Random isotopes in a harmonic zincblende lattice: the zero-point energy

Atoms of mass 1 (A) and 4 (B) on the infinite zincblende lattice (the diamond net, with A and B sites alternating) have one displacement x each. An A site (1/2 of all) has 4 neighbours, and a B site has 4 neighbours. A bond costs ½K(x_i − x_j)², with K = 1. Independently, with probability 1/3, each atom has its mass multiplied by 1/4.
Bound the quantum ground-state energy per atom, e, with ħ = 1.

Bounds and ranges, including those in percent, are rounded outwards (lower ends down, upper ends up). Gaps and other percentages come from the printed bounds.

Let ξ = 1 or 4 be the factor on an atom's inverse mass, so that ξ_k = ⟨ξᵏ⟩ = 2, 6, 22, 86, 342. With D the force-constant matrix in mass-weighted coordinates, e = ½ tr √D per atom. This is 0.72462 to 0.72467 if every ξ = 1, and 1.44925 to 1.44933 if every ξ = 4. It is jointly concave in the ξ's and, as a trace norm, jointly convex in their square roots. By Jensen's inequality, the uniform crystal with ξ = 2 gives e ≤ 1.0249, and that with ξ = 16/9 = ⟨√ξ⟩² gives e ≥ 0.9661. The latter is also the energy of two pure domains, up to rounding.

At most μ₀ = 1 mode per atom can have ω > 0. The moments μ_k = tr Dᵏ per atom are sums over closed walks on the atoms. Staying has the weight 4/m on A and 4/m on B, and stepping along a bond −K/m. Using one atom j times brings a factor ξ_j:
μ₁ = (5/2)ξ₁ = 5
μ₂ = (17/2)ξ₂ + ξ₁² = 55
μ₃ = (65/2)ξ₃ + (15/2)ξ₁ξ₂ = 805
μ₄ = (257/2)ξ₄ + 34ξ₁ξ₃ + (33/4)ξ₂² + (3/2)ξ₁²ξ₂ = 12880
μ₅ = (1025/2)ξ₅ + (325/2)ξ₁ξ₄ + (425/8)ξ₂ξ₃ + (75/8)ξ₁²ξ₃ + (75/8)ξ₁ξ₂² = 423475/2

Now 2e sums ω over the modes, and μ_k sums ω²ᵏ. By Hölder's inequality, e ≤ ½√(μ₀μ₁) ≤ 1.1181 and e ≥ ½√(μ₁³/μ₂) ≥ 0.7537. Polynomials that are nonnegative for ω ≥ 0 and have no odd power beyond ω, summed over the modes, do better:
(ω − 1.5)²(ω − 4)²(ω² + 11ω + 36.25) = ω⁶ − 42.5ω⁴ + 841.5625ω² − 1996.5ω + 1305 ≥ 0, so 3993e ≤ 1305μ₀ + 841.5625μ₁ − 42.5μ₂ + μ₃, or e ≤ 0.9969.
ω(ω − 2)²(ω − 4)²(11ω³ + 132ω² + 556ω + 864) = 11ω⁸ − 456ω⁶ + 6576ω⁴ − 47360ω² + 55296ω ≥ 0, so 110592e ≥ 47360μ₁ − 6576μ₂ + 456μ₃ − 11μ₄, or e ≥ 0.9089.

Such polynomials with n double roots need the moments up to μ_2n, and the best roots are Gauss nodes. The moments are exact, from an expansion in the fluctuations of ξ with the listed number of terms.
n | μ_2n/μ_(2n−1) | terms | e ≥ | e ≤ | gap/upper bound | seconds from n − 1 to n
2 | 16.0 | 112 | 0.9102 | 0.9967 | 8.7% | 0.002
3 | 16.6 | 730 | 0.9401 | 0.9730 | 3.4% | 0.004
4 | 16.7 | 4366 | 0.9539 | 0.9708 | 1.7% | 0.01
5 | 16.7 | 25504 | 0.9629 | 0.9692 | 0.65% | 0.05
6 | 16.7 | 146724 | 0.9646 | 0.9688 | 0.43% | 0.4
7 | 16.7 | 833780 | 0.96638 | 0.96853 | 0.22% | 3
In all, 0.96638 ≤ e ≤ 0.96853.

The random mixture lies 0.01% to 0.25% above two pure domains, so zero-point motion strictly favours demixing. At other probabilities, with n = 6 or the domains for the lower bound:
probability | μ₁ | μ₂ | e ≥ | e ≤ | excess over domains
0.1 | 3.25 | 22.94 | 0.79708 (domains) | 0.79843 | at most 0.17%
0.25 | 4.375 | 43.4375 | 0.90577 (domains) | 0.90801 | at most 0.25%
0.5 | 6.25 | 78.5 | 1.08693 (domains) | 1.08974 | at most 0.26%
0.75 | 8.125 | 114.6875 | 1.26809 (domains) | 1.27025 | at most 0.18%
0.9 | 9.25 | 136.94 | 1.37678 (domains) | 1.37798 | at most 0.087%